Stability against breakup of charges (+1, +2, −1, −1, −1) of masses (5, 1.5, 1.5, 1.5, 1)

Five point charges move in continuous three-dimensional space, with H = Σ pᵢ²/2mᵢ + Σᵢ<ⱼ qᵢqⱼ/rᵢⱼ and ħ = 1. Particles 1 to 5 have charges +1, +2, −1, −1, −1 and masses 5, 1.5, 1.5, 1.5, 1. E is the bottom of the spectrum, at zero total momentum, with identical particles symmetric in space. Labels such as 13 name groups of particles. Is there a bound state, and by how much?

All bounds are rounded outwards (lower ones down, upper ones up), with T and the required −V rounded up. Percentages come from the printed numbers and, except the first trial function's, are rounded down.

By the HVZ theorem the continuum starts at the lowest breakup into two fragments. A trial energy proves binding only against lower bounds on those. A fragment with no attraction counts as 0, and a pair with attraction −g/r and ν = 1/mᵢ + 1/mⱼ has −g²/(2ν). Triples are bounded below by a verified local energy (Barta) or by their pairs, and quadruples by a splitting into triples. Upper bounds come from Gaussians or from their own breakups. Rounded outwards:
13, 14: g = 1, ν = 13/15, energy [−0.57693, −0.57692]
15: g = 1, ν = 1.2, energy [−0.41667, −0.41666]
23, 24: g = 2, ν = 4/3, energy −1.5
25: g = 2, ν = 5/3, energy −1.2
123, 124: [−1.50250, −1.50000], not shown to be below its pair 23
125: [−1.20148, −1.20000], not shown to be below its pair 25
134: [−0.60697, −0.60347], at least 4.6% below its pair 13
135, 145: [−0.57788, −0.57692], not shown to be below its pair 13
234: [−2.21092, −2.20647], at least 47% below its pair 23
235, 245: [−1.99508, −1.99071], at least 32% below its pair 23
1234: [−2.41138, −2.24506]
1235, 1245: [−2.15595, −2.01632]
1345: [−0.78721, −0.60347]
2345: [−2.30019, −2.20784]

The breakups, up to symmetry, are:
fragments | their charges | energy
234 + 15 | 0, 0 | [−2.62759, −2.62313]
235 + 14 | 0, 0 | [−2.57201, −2.56763]
1234 + 5 | +1, −1 | [−2.41138, −2.24506]
2345 + 1 | −1, +1 | [−2.30019, −2.20784]
135 + 24 | −1, +1 | [−2.07788, −2.07692]
1235 + 4 | +1, −1 | [−2.15595, −2.01632]
134 + 25 | −1, +1 | [−1.80697, −1.80347]
123 + 45 | +2, −2 | [−1.50250, −1.50000]
125 + 34 | +2, −2 | [−1.20148, −1.20000]
1345 + 2 | −2, +2 | [−0.78721, −0.60347]
345 + 12 | −3, +3 | 0
The lowest is 234 + 15.

A first trial function is exp(−Σ aᵢⱼrᵢⱼ²), with a₁₃ = a₁₄ = 0.0025, a₁₅ = 0.19, a₂₃ = a₂₄ = 0.43, a₂₅ = 0.0027 and the rest zero. Its kinetic energy is (3/2)Σaν ≈ (3/2)(2 × 0.0025 × 13/15 + 0.19 × 1.2 + 2 × 0.43 × 4/3 + 0.0027 × 5/3) ≈ 2.075. Each ⟨1/r⟩ is √(8/(πΩ)), where Ω is the pair's resistance in a network of conductances aᵢⱼ: Ω₁₂ = 131.0, Ω₁₃ = Ω₁₄ = 131.8, Ω₁₅ = 5.215, Ω₂₃ = Ω₂₄ = 2.317, Ω₂₅ = 132.5, Ω₃₄ = 4.624, Ω₃₅ = Ω₄₅ = 133.4. The potential energy is 2 × 0.1394 − 2 × 0.1390 − 0.6988 − 4 × 1.048 − 2 × 0.1386 + 0.7421 + 2 × 0.1382 ≈ −4.149. The total, about −2.074, is 21% short of −2.62759.

Sums of such Gaussians, symmetrized and with every aᵢⱼ locally optimized as a random search adds terms, under a growing cap on their widths, give in ball arithmetic the upper bounds U. Margins are relative, and rounded down.
Gaussians | U | margin below −2.62759 | below −2.62313 (no proof) | seconds
1 | −2.301 | −12.5% | −12.3% | 0.07
4 | −2.573 | −2.08% | −1.92% | 0.4
12 | −2.615 | −0.480% | −0.310% | 1
35 | −2.72214 | 3.59% | 3.77% | 1.9
100 | −2.73570 | 4.11% | 4.29% | 5.8
300 | −2.73838 | 4.21% | 4.39% | 24

U first passes −2.62759 with 35 Gaussians. The system is bound, by at least 0.110. A separate splitting of H into triples gives E ≥ −3.4020, so the binding energy is at most 0.779.

In the last trial state (⟨1/r⟩ is rounded so as to raise the energy, and ⟨r⟩ is uncertified):
pairs | qᵢqⱼ | ⟨1/r⟩ | ⟨r⟩ | ⟨r⟩ of the pair alone
12 | +2 | 0.60042 | 2.05 | –
13, 14 | −1 | 0.79536 | 1.85 | 1.30
15 | −1 | 0.70903 | 2.02 | 1.80
23, 24 | −2 | 1.1560 | 1.39 | 1.00
25 | −2 | 0.81595 | 1.92 | 1.25
34 | +1 | 0.70805 | 1.88 | –
35, 45 | +1 | 0.58507 | 2.27 | –
Its potential energy is thus V ≤ −5.4766, and its kinetic energy is found to be T ≤ 0.65516/m₁ + 1.4740/m₂ + 0.87664/m₃ + 0.87664/m₄ + 0.45589/m₅. For other masses the same state, best dilated, gives E ≤ −V²/(4T). That proves binding if it's below each breakup whose fragments don't have opposite charges, since a 1/r tail binds any that do. For a fragment of three or more, lighter particles keep the lower bound, and ones f times as heavy at worst multiply it by f. For example:
change | T | E ≤ | those breakups ≥ | verdict
m₁ × 0.8 | 2.7712 | −2.7057 | −2.6110 (15 + 234) | bound
m₁ × 1.25 | 2.7123 | −2.7645 | −2.6420 (15 + 234) | bound
m₂ × 0.8 | 2.9842 | −2.5126 | −2.6276 (15 + 234) | undecided
m₂ × 1.25 | 2.5420 | −2.9497 | −3.1804 (15 + 234) | undecided
m₃ × 0.8 | 2.8846 | −2.5994 | −2.6276 (15 + 234) | undecided
m₃ × 1.25 | 2.6216 | −2.8601 | −3.1804 (15 + 234) | undecided
m₅ × 0.8 | 2.8525 | −2.6286 | −2.5721 (13 + 245) | bound
m₅ × 1.25 | 2.6473 | −2.8324 | −3.0708 (13 + 245) | undecided
m₃ and m₄ × 0.8 | 3.0307 | −2.4741 | −2.6276 (15 + 234) | undecided
m₃ and m₄ × 1.25 | 2.5047 | −2.9936 | −3.1804 (15 + 234) | undecided
At the original masses it's enough that −V ≥ 5.3650 > √(4 × 2.7385 × 2.62759). The repulsions add up to at most 3.080 and can only raise thresholds, so they could all be 3.6% stronger.